Checking a proposed bound for an Ising–XXZ model on a hexagon

Each site has a spin ½ with Pauli matrices X, Y, Z, and a string is a product of these. A bound on the lowest eigenvalue E₀ is claimed by adding the numbered lines. Is the proof sound, and is the claim true?
  (a) H = 4Z₁Z₂ + 4Z₁Z₆ + 4Z₂Z₃ + 4Z₃Z₄ + 4Z₄Z₅ + 4Z₅Z₆ + X₁X₆ + Y₁Y₆ + X₄X₅ + Y₄Y₅
    (1) 4Z₁Z₂ + X₁X₆ ≥ −4, as when one string is ±1 the rest have mean 0
    (2) 4Z₂Z₃ ≥ −4
    (3) 4Z₃Z₄ + X₄X₅ ≥ −4, as when one string is ±1 the rest have mean 0
    (4) 4Z₄Z₅ ≥ −4
    (5) Y₄Y₅ ≥ −1
    (6) 4Z₁Z₆ ≥ −4
    (7) 4Z₅Z₆ + Y₁Y₆ ≥ −4, as when one string is ±1 the rest have mean 0
    Claim: E₀ ≥ −25
  (b) H = −3Z₁Z₂ − Z₁Z₆ − Z₂Z₃ − 3Z₃Z₄ − 3Z₄Z₅ − 3Z₅Z₆ + 2X₄X₅ + 2Y₄Y₅ + X₁X₆ + Y₁Y₆
    (1) −3Z₄Z₅ + 2X₄X₅ + 2Y₄Y₅ ≥ −3, as the strings commute, and their product keeps the three terms from all being negative
    (2) −Z₁Z₆ + X₁X₆ + Y₁Y₆ ≥ −1, as one term is frustrated
    (3) −3Z₁Z₂ ≥ −3
    (4) −Z₂Z₃ ≥ −1
    (5) −3Z₃Z₄ ≥ −3
    Claim: E₀ ≥ −11
  (c) H = Z₁Z₂ + Z₁Z₆ + Z₂Z₃ + Z₃Z₄ + Z₄Z₅ + Z₅Z₆ + 2X₂X₃ + 2Y₂Y₃ + 2X₁X₆ + 2Y₁Y₆
    (1) Z₂Z₃ + 2X₂X₃ + 2Y₂Y₃ ≥ −3, as one term is frustrated
    (2) Z₁Z₂ + 2X₁X₆ ≥ −√5, as these anticommute
    (3) Z₃Z₄ ≥ −1
    (4) Z₄Z₅ ≥ −1
    (5) Z₁Z₆ ≥ −1
    (6) Z₅Z₆ + 2Y₁Y₆ ≥ −√5, as these anticommute
    Claim: E₀ ≥ −6 − 2√5

Proved bounds are rounded outwards (lower ones down, upper ones up). Percentages come from the rounded numbers as printed.

(a) Line by line:
(1) (4Z₁Z₂ + X₁X₆)² = 17, so the minimum is −√17, not −4. It is reached where no one string is ±1.
(2) (4Z₂Z₃)² = 16, so the minimum is −4.
(3) (4Z₃Z₄ + X₄X₅)² = 17, so the minimum is −√17, not −4. It is reached where no one string is ±1.
(4) (4Z₄Z₅)² = 16, so the minimum is −4.
(5) (Y₄Y₅)² = 1, so the minimum is −1.
(6) (4Z₁Z₆)² = 16, so the minimum is −4.
(7) (4Z₅Z₆ + Y₁Y₆)² = 17, so the minimum is −√17, not −4. It is reached where no one string is ±1.
The left sides add up to H. With lines (1), (3) and (7) corrected, the argument proves only E₀ ≥ −√17 − 4 − √17 − 4 − 1 − 4 − √17 = −13 − 3√17 ≥ −25.3694, against the claimed −25.

For an upper bound, take these blocks side by side (unnormalized, with Z = 1 on ↑):
  |↑↑↓⟩ − 7|↓↑↑⟩ on sites 1, 2 and 6, with ⟨Z₂⟩ = 1, ⟨Z₆⟩ = 24/25, ⟨X₁X₆⟩ = ⟨Y₁Y₆⟩ = −7/25, ⟨Z₁Z₂⟩ = −24/25, ⟨Z₁Z₆⟩ = −1
  7|↓↑↓⟩ − |↓↓↑⟩ on sites 3, 4 and 5, with ⟨Z₃⟩ = ⟨Z₄Z₅⟩ = −1, ⟨Z₅⟩ = ⟨Z₃Z₄⟩ = −24/25, ⟨X₄X₅⟩ = ⟨Y₄Y₅⟩ = −7/25
A term's mean is the product of its parts' means in the blocks. This gives ⟨H⟩ = 4·(−24/25) + 4·(−1) + 4·(−1) + 4·(−24/25) + 4·(−1) + 4·(−24/25)·(24/25) − 7/25 − 7/25 − 7/25 − 7/25 = −24.4864. That does not contradict the claim.

On any set of mutually anticommuting strings P, Σ⟨P⟩² ≤ 1, because the operator Σ⟨P⟩P has the mean Σ⟨P⟩² and squares to that same number. These inequalities can be added with weights. The weighted sets
  4 × {Z₂Z₃}
  3 × {Z₃Z₄, X₄X₅}
  4 × {Z₄Z₅}
  1 × {Z₃Z₄, Y₄Y₅}
  3 × {Z₁Z₂, X₁X₆}
  4 × {Z₁Z₆}
  2 × {Z₅Z₆, Y₄Y₅}
  1 × {Z₁Z₂, Y₁Y₆}
  2 × {Z₅Z₆, Y₁Y₆}
add up to 4⟨Z₁Z₂⟩² + 4⟨Z₁Z₆⟩² + 4⟨Z₂Z₃⟩² + 4⟨Z₃Z₄⟩² + 4⟨Z₄Z₅⟩² + 4⟨Z₅Z₆⟩² + 3⟨X₁X₆⟩² + 3⟨Y₁Y₆⟩² + 3⟨X₄X₅⟩² + 3⟨Y₄Y₅⟩² ≤ 24. By Cauchy–Schwarz, with each squared coupling divided by its coefficient in that sum,
  ⟨H⟩² ≤ 24·(16/4 + 16/4 + 16/4 + 16/4 + 16/4 + 16/4 + 1/3 + 1/3 + 1/3 + 1/3) = 608,
so E₀ ≥ −4√38 ≥ −24.6577. The claim is true, though its proof was not sound.

Hence −24.6577 ≤ E₀ ≤ −24.4864, a gap of 0.70% of the trial energy's depth below the spectrum's mean (at 0). Numerically (uncertified) E₀ ≈ −24.4995, so the lower bound has 92% of the slack.

(b) Line by line:
(1) (−Z₄Z₅)(X₄X₅) = Y₄Y₅, so when the first two terms are negative the third is positive. The cheapest term to give up leaves −3.
(2) (−Z₁Z₆)(X₁X₆) = Y₁Y₆, so when the first two terms are negative the third is positive. The cheapest term to give up leaves −1.
(3) (−3Z₁Z₂)² = 9, so the minimum is −3.
(4) (−Z₂Z₃)² = 1, so the minimum is −1.
(5) (−3Z₃Z₄)² = 9, so the minimum is −3.
The left sides add up to H − (−3Z₅Z₆), not to H. With the missing term bounded by its size, the argument proves only E₀ ≥ −3 − 1 − 3 − 1 − 3 − 3 = −14, against the claimed −11.

For an upper bound, take the uniform mixture with Z₁Z₂ = Z₃Z₄ = Z₄Z₅ = Z₁Z₆ = Z₅Z₆ = 1. Only products of the fixed strings have nonzero means, so ⟨Z₂Z₃⟩ = 1, ⟨X₄X₅⟩ = ⟨Y₄Y₅⟩ = ⟨X₁X₆⟩ = ⟨Y₁Y₆⟩ = 0. This gives ⟨H⟩ = −3 − 1 − 1 − 3 − 3 − 3 = −14. That is below the claimed bound, so the claim is false. The bounds meet, so E₀ = −14.

(c) Line by line:
(1) (Z₂Z₃)(X₂X₃) = −Y₂Y₃, so when the first two terms are negative the third is negative too. The least value is −5, not −3.
(2) (Z₁Z₂ + 2X₁X₆)² = 5, so the minimum is −√5.
(3) (Z₃Z₄)² = 1, so the minimum is −1.
(4) (Z₄Z₅)² = 1, so the minimum is −1.
(5) (Z₁Z₆)² = 1, so the minimum is −1.
(6) (Z₅Z₆ + 2Y₁Y₆)² = 5, so the minimum is −√5.
The left sides add up to H. With line (1) corrected, the argument proves only E₀ ≥ −5 − √5 − 1 − 1 − 1 − √5 = −8 − 2√5 ≥ −12.4722, against the claimed −6 − 2√5 ≈ −10.4721.

For an upper bound, take these blocks side by side:
  4|↑↑↓⟩ − 3|↓↑↑⟩ on sites 1, 5 and 6, with ⟨Z₁⟩ = 7/25, ⟨Z₅⟩ = 1, ⟨X₁X₆⟩ = ⟨Y₁Y₆⟩ = −24/25, ⟨Z₁Z₆⟩ = −1, ⟨Z₅Z₆⟩ = −7/25
  3|↑↓↓⟩ − 4|↓↑↓⟩ on sites 2, 3 and 4, with ⟨Z₂⟩ = ⟨Z₃Z₄⟩ = −7/25, ⟨Z₄⟩ = ⟨Z₂Z₃⟩ = −1, ⟨X₂X₃⟩ = ⟨Y₂Y₃⟩ = −24/25
This gives ⟨H⟩ = (7/25)·(−7/25) − 1 − 1 − 7/25 − 1 − 7/25 + 2·(−24/25) + 2·(−24/25) + 2·(−24/25) + 2·(−24/25) = −11.3184. That is below the claimed bound, so the claim is false.

Hence −12.4722 ≤ E₀ ≤ −11.3184, a gap of 10% of the trial energy's depth below the spectrum's mean (at 0). Numerically E₀ ≈ −11.3717, so the lower bound has 95% of the slack.